Thermal correlation of the spin-½ XY antiferromagnet on the triangular lattice at T = 12

The infinite triangular lattice has a site at each integer (x,y). Bonds join sites that differ by (1,0), (0,1) or (1,−1). Each site has Pauli matrices X, Y, Z, and H is the sum of XᵢXⱼ + YᵢYⱼ over bonds. Bound ⟨X₁X₂⟩, where spin 1 is on the site at (0,0) and spin 2 is on the site at (1,0), in any equilibrium state at temperature T = 12 that has all of H's symmetries.

Bounds are rounded outwards (lower ones down, upper ones up), unless marked "about". Gaps come from the printed numbers.

In equilibrium no local operator a can lower the free energy, which gives the energy–entropy balance ⟨a†[H,a]⟩/T ≥ ⟨a†a⟩ ln(⟨a†a⟩/⟨aa†⟩). The right side is convex, and so at least its tangent (1 + t)⟨a†a⟩ − c⟨aa†⟩ whenever c ≥ eᵗ.

Number the nearby sites 3 = (−1,0), 4 = (0,1), 5 = (0,−1), 6 = (1,−1), 7 = (−1,1), 8 = (2,0), 9 = (1,1), 10 = (2,−1). Then [H, X₁] = −2iZ₁Y₂ − 2iZ₁Y₃ − 2iZ₁Y₄ − 2iZ₁Y₅ − 2iZ₁Y₆ − 2iZ₁Y₇ and [H, Z₁] = −2iY₁X₂ − 2iY₁X₃ + 2iX₁Y₂ + 2iX₁Y₃ − 2iY₁X₄ − 2iY₁X₅ + 2iX₁Y₄ + 2iX₁Y₅ − 2iY₁X₆ − 2iY₁X₇ + 2iX₁Y₆ + 2iX₁Y₇, and so on. Symmetry, with complex conjugation, reduces the averages needed below to m₁ = ⟨X₁X₂⟩, m₂ = ⟨Z₁Z₂⟩, m₃ = ⟨X₂X₃⟩ and m₄ = ⟨X₂X₅⟩. Each inequality is scaled to whole numbers.

For a lower bound:
a = X₁X₂ + Y₁Y₂ − Z₁Z₂ has ⟨a†a⟩ = 3 + 4m₁ − 2m₂, ⟨aa†⟩ = 3 + 4m₁ − 2m₂ and ⟨a†[H,a]⟩ = −112m₁ − 16m₃ − 32m₄, and with t = 0, c = 1 gives −7m₁ − m₃ − 2m₄ ≥ 0.
a = X₂ − X₁ − iY₁Z₂ + iZ₁Y₂ has ⟨a†a⟩ = 4 − 8m₁ − 4m₂, ⟨aa†⟩ = 4 + 4m₂ and ⟨a†[H,a]⟩ = 8 − 64m₁ − 8m₂ + 16m₃ + 32m₄, and with t = 1/2, c = 5/3 gives 1 + 5m₁ + 9m₂ + m₃ + 2m₄ ≥ 0.
a = Z₂ − iX₁Y₂ + iY₁X₂ − Z₁ has ⟨a†a⟩ = 4 − 8m₁ − 4m₂, ⟨aa†⟩ = 4 + 8m₁ − 4m₂ and ⟨a†[H,a]⟩ = 16 − 80m₁ − 16m₂ + 16m₃ + 32m₄, and with t = 1, c = 11/4 gives 13 + 94m₁ − 13m₂ + 4m₃ + 8m₄ ≥ 0.
Added with weights 11, 3, 2, these make 29 + 126m₁ + m₂ ≥ 0. As no m exceeds 1 in size, m₁ ≥ −5/21, about −0.238.

For an upper bound:
a = Z₂ has ⟨a†a⟩ = 1, ⟨aa†⟩ = 1 and ⟨a†[H,a]⟩ = −24m₁, and with t = 0, c = 1 gives −m₁ ≥ 0.
So m₁ ≤ 0.

Imposing this for every a on k connected sites, at 12 equally spaced t up to ±0.6875, with stationarity and positive density matrices on k + 1 sites, is a semidefinite program. Gaps are relative to the size of a 14-site cluster's uncertified −0.070.
k | shapes of k sites | unknown averages | m₁ ≥ | m₁ ≤ | gap | time
1 | 1 | 2 | −1.000 | 0.001 | 1430% | 0.08 s
2 | 1 | 6 | −0.214 | −0.043 | 244% | 0.1 s
3 | 3 | 71 | −0.112 | −0.049 | 90% | 2 s

At k = 3, the range is [−0.334, 0.636] without the balance inequalities, [−0.269, −0.049] with only the negative t, [−0.112, −0.045] with only the positive t, and [−0.115, −0.049] with four t up to ±0.5625. Leaving out stationarity changes neither end by as much as 0.001. At other temperatures, with the t spaced to suit, it is [−0.023, −0.018] at T = 48, [−0.048, −0.031] at T = 24, [−0.246, −0.068] at T = 6 and [−0.325, −0.084] at T = 3.